Sums of squares for a spin-½ chain of period two with XXX, ZX and ZZ terms

Each cell n ∈ ℤ has two spins ½, with Pauli matrices (Xₙ, Yₙ, Zₙ) and (X′ₙ, Y′ₙ, Z′ₙ), and

H = Σₙ [XₙX′ₙXₙ₊₁ + 0.25 Z′ₙXₙ₊₁ − Z′ₙZₙ₊₁].

Bound the ground-state energy per cell, e, by writing H as a constant plus squares.

Bounds are rounded outwards (lower ones down, upper ones up), but values after ≈ are rounded to the nearest. Gaps come from the printed numbers, unless stated otherwise.

Term by term, e ≥ −2.25. Anticommuting terms do better: (−Z′₁Z₂ + X₂X′₂X₃)² = 2, which leaves 0.25Z′₁X₂, so e ≥ −√2 − 0.25 ≥ −1.665.

A square A†A has a nonnegative mean, and a Pauli string's lies in [−1, 1]. Write ≃ for equality once summed over translates.
A = 6 − 4Z′₁Z₂ + 5X₂X′₂X₃ has A†A = 77 − 48Z′₁Z₂ + 60X₂X′₂X₃ ≃ 77 − 48Z′₁Z₂ + 60X₁X′₁X₂.
B = 6 + 5Z′₁X₂ − 4Z′₁Z₂ has B†B = 77 + 60Z′₁X₂ − 48Z′₁Z₂.
The summand of H is then ≃ (1/60) A†A + (1/240) B†B − 77/48, so e ≥ −77/48 ≈ −1.6042.

A better choice:
C = 10 − iY₂ + Z′₁X₂ − 7Z′₁Z₂ + 6X₂X′₂X₃ has C†C = 187 + 34Z′₁X₂ − 138Z′₁Z₂ + 120X₂X′₂X₃ + 12Z₂X′₂X₃ + 12Z′₁X′₂X₃ ≃ 187 + 34Z′₁X₂ − 138Z′₁Z₂ + 120X₁X′₁X₂ + 12Z₁X′₁X₂ + 12Z′₁X′₂X₃.
D = X₁Y′₁ − Z₁Y′₁ − 2iZ′₁X₂ + iX₂X′₂X₃ has D†D = 7 + 4X₁X′₁X₂ − 4Z₁X′₁X₂ − 4Z′₁X′₂X₃.
The summand of H is then ≃ (1/138) C†C + (1/46) D†D − 104/69 + (1/276) Z′₁X₂ + (1/23) X₁X′₁X₂, so e ≥ −104/69 − 1/276 − 1/23 = −143/92 ≈ −1.5543.

Matrix-product states of bond dimension χ give e ≤ −1.498 (χ = 2), −1.5066 (χ = 4) and −1.5068 (χ = 8 to 32). From its unrounded means, the best has ⟨C†C⟩ = 1.41 and ⟨D†D⟩ = 1.02. With their weights these contribute 0.0102 + 0.0222 = 0.0324 to its excess of about 0.0475 over −143/92, and the leftover strings the rest. The best product state found has −1.0588, which puts the correlation energy at about 0.4480. Gaps to −1.5068 below are fractions of that.

A semidefinite program finds the best squares built from all strings, of limited length, in a window of sites (ordered 1, 1′, 2, …), with leftover terms of H bounded by their size:

most factors | most sites spanned | window | strings | e ≥ | gap | time
1 | 1 | 4 | 13 | −2.031 | 117% | 0.01 s
1 | 1 | 12 | 37 | −2.031 | 117% | 0.01 s
2 | 2 | 4 | 40 | −2.016 | 114% | 0.01 s
2 | 2 | 10 | 112 | −1.532 | 5.6% | 0.03 s
2 | 3 | 6 | 100 | −1.526 | 4.3% | 0.03 s
3 | 3 | 4 | 112 | −2.016 | 114% | 0.03 s
3 | 3 | 6 | 208 | −1.5153 | 1.9% | 0.06 s
2 | 3 | 10 | 184 | −1.526 | 4.3% | 0.05 s
3 | 3 | 8 | 304 | −1.5153 | 1.9% | 0.1 s
3 | 3 | 12 | 496 | −1.5134 | 1.5% | 0.2 s
3 | 4 | 6 | 397 | −1.5153 | 1.9% | 0.2 s
4 | 4 | 6 | 640 | −1.5153 | 1.9% | 0.3 s
4 | 4 | 8 | 1024 | −1.5153 | 1.9% | 1 s

So −1.5134 ≤ e ≤ −1.5068. The lower bound comes from the row (3, 3, 12), by a separate certificate that is not printed. The row (3, 3, 12) falls from −1.5134 to −1.5146 when the squares may not use XₙY′ₙ anywhere, −1.5144 without Yₙ, −1.5136 without Z′ₙZₙ₊₁ and −1.5136 without XₙX′ₙXₙ₊₁. Dropping Xₙ, the identity, Z′ₙYₙ₊₁ or X′ₙXₙ₊₁ alone widens its unrounded gap by under 2%. Other strings, which it uses no more than these, were not tested.

uncertified mean | best row's optimum | trial state
XₙX′ₙXₙ₊₁ | −0.701 | −0.701
Z′ₙXₙ₊₁ | −0.447 | −0.420
Z′ₙZₙ₊₁ | 0.701 | 0.701
ZₙX′ₙXₙ₊₁ | 0.324 | 0.294
Z′ₙX′ₙ₊₁Xₙ₊₂ | 0.541 | 0.500